Rydberg blockade on an 8-site fragment of the body-centred cubic lattice, at detuning Δ = 0

Among 8 atoms, the blockaded pairs are 1–2, 1–3, 1–4, 2–5, 2–6, 2–7, 3–5, 3–7, 4–6, 4–7, 5–8, 6–8, 7–8. No such pair may be doubly excited. In units of half the Rabi frequency, H = −Σ σˣᵢ − Δk on the allowed configurations, where k counts excited atoms and Δ = 0. Bound the lowest energy E₀.

Bounds, including those on Hψ/ψ, ⟨k⟩ and the cliques' levels, are rounded outwards (lower ones down, upper ones up). Widths come from the printed bounds.

Keeping the blockade only inside the cliques {1,4}, {2,7}, {3,5}, {6,8} enlarges the space, which can only lower the energy. Each clique is then a superatom whose drive grows as √size, with lowest level −√2 > −1.415, so E₀ ≥ −4×1.415 = −5.66.

Off-diagonal elements are ≤ 0, so E₀ ≥ min Hψ/ψ for any ψ > 0 (Barta). The N(k) configurations with k excitations leave at most F(k) atoms free to be excited. Take ψ = 0.71ᵏ. Then Hψ/ψ (last column) is lowest for an excited set that leaves the most free:
k | N | such a set | its free atoms | F | −k/0.71 − 0.71F ≥
0 | 1 | {} | {1…8} | 8 | −5.68
1 | 8 | {1} | {5,6,7,8} | 4 | −4.25
2 | 15 | {1,5} | {6,7} | 2 | −4.24
3 | 8 | {1,5,6} | {7} | 1 | −4.94
4 | 2 | {1,5,6,7} | {} | 0 | −5.64
So this ψ gives E₀ ≥ −5.68. From above, ψ = 0.65ᵏ weights the rows by N×0.4225ᵏ ≈ 1, 3.38, 2.68, 0.603, 0.0637. The unrounded weights give ⟨k⟩ ≥ 1.398, so E₀ ≤ −(2/0.65)⟨k⟩ ≤ −4.30.

Now let ψ be any function of k. Barta gives E₀ ≥ −4.54 if every ratio r(k) = ψ(k+1)/ψ(k) has F(k)r(k) ≤ 4.54 − k/r(k−1). Rounding each down:
  r(0) = 4.54/8 → 0.567
  r(1) = (4.54 − 1/0.567)/4 → 0.694
  r(2) = (4.54 − 2/0.694)/2 → 0.829
  r(3) = (4.54 − 3/0.829)/1 → 0.921
and finally 4.54 − 4/0.921 ≈ 0.20 ≥ 0. This is a tridiagonal eigenproblem with squared off-diagonals (k+1)F(k) = 8, 8, 6, 4. Rayleigh's upper bound replaces F(k) by its mean (k+1)N(k+1)/N(k), giving 8, 2²×15/8 ≈ 7.50, 3²×8/15 ≈ 4.80, 4²×2/8 ≈ 4.00.

Barta's and Rayleigh's bounds, each optimized separately, with parameters counted after symmetry and widths relative to the 4.40251 that driving provably gains:
  ψ(k), from the two tridiagonal eigenvalues (4 parameters): [−4.5332, −4.3614], 3.9%
  a factor per excited atom (2 parameters): [−5.6569, −4.3023], 31%
  × a function of k (5 parameters): [−4.5332, −4.3614], 3.9%
  × a factor per free atom (7 parameters): [−4.4062, −4.4024], 0.086%
  × second-neighbour pair factors (8 parameters): [−4.40252, −4.40251], <0.001%
  eigenvector (all 34 configurations): [−4.40252, −4.40251]

Eigenvectors also give E₀ ≥ −4.0421 at Δ = −0.25 and −4.8249 at 0.25. By concavity in Δ, the ground state's ⟨k⟩ lies between 4(4.40251 − 4.0421) = 1.44164 and 4(4.8249 − 4.40251) = 1.68956.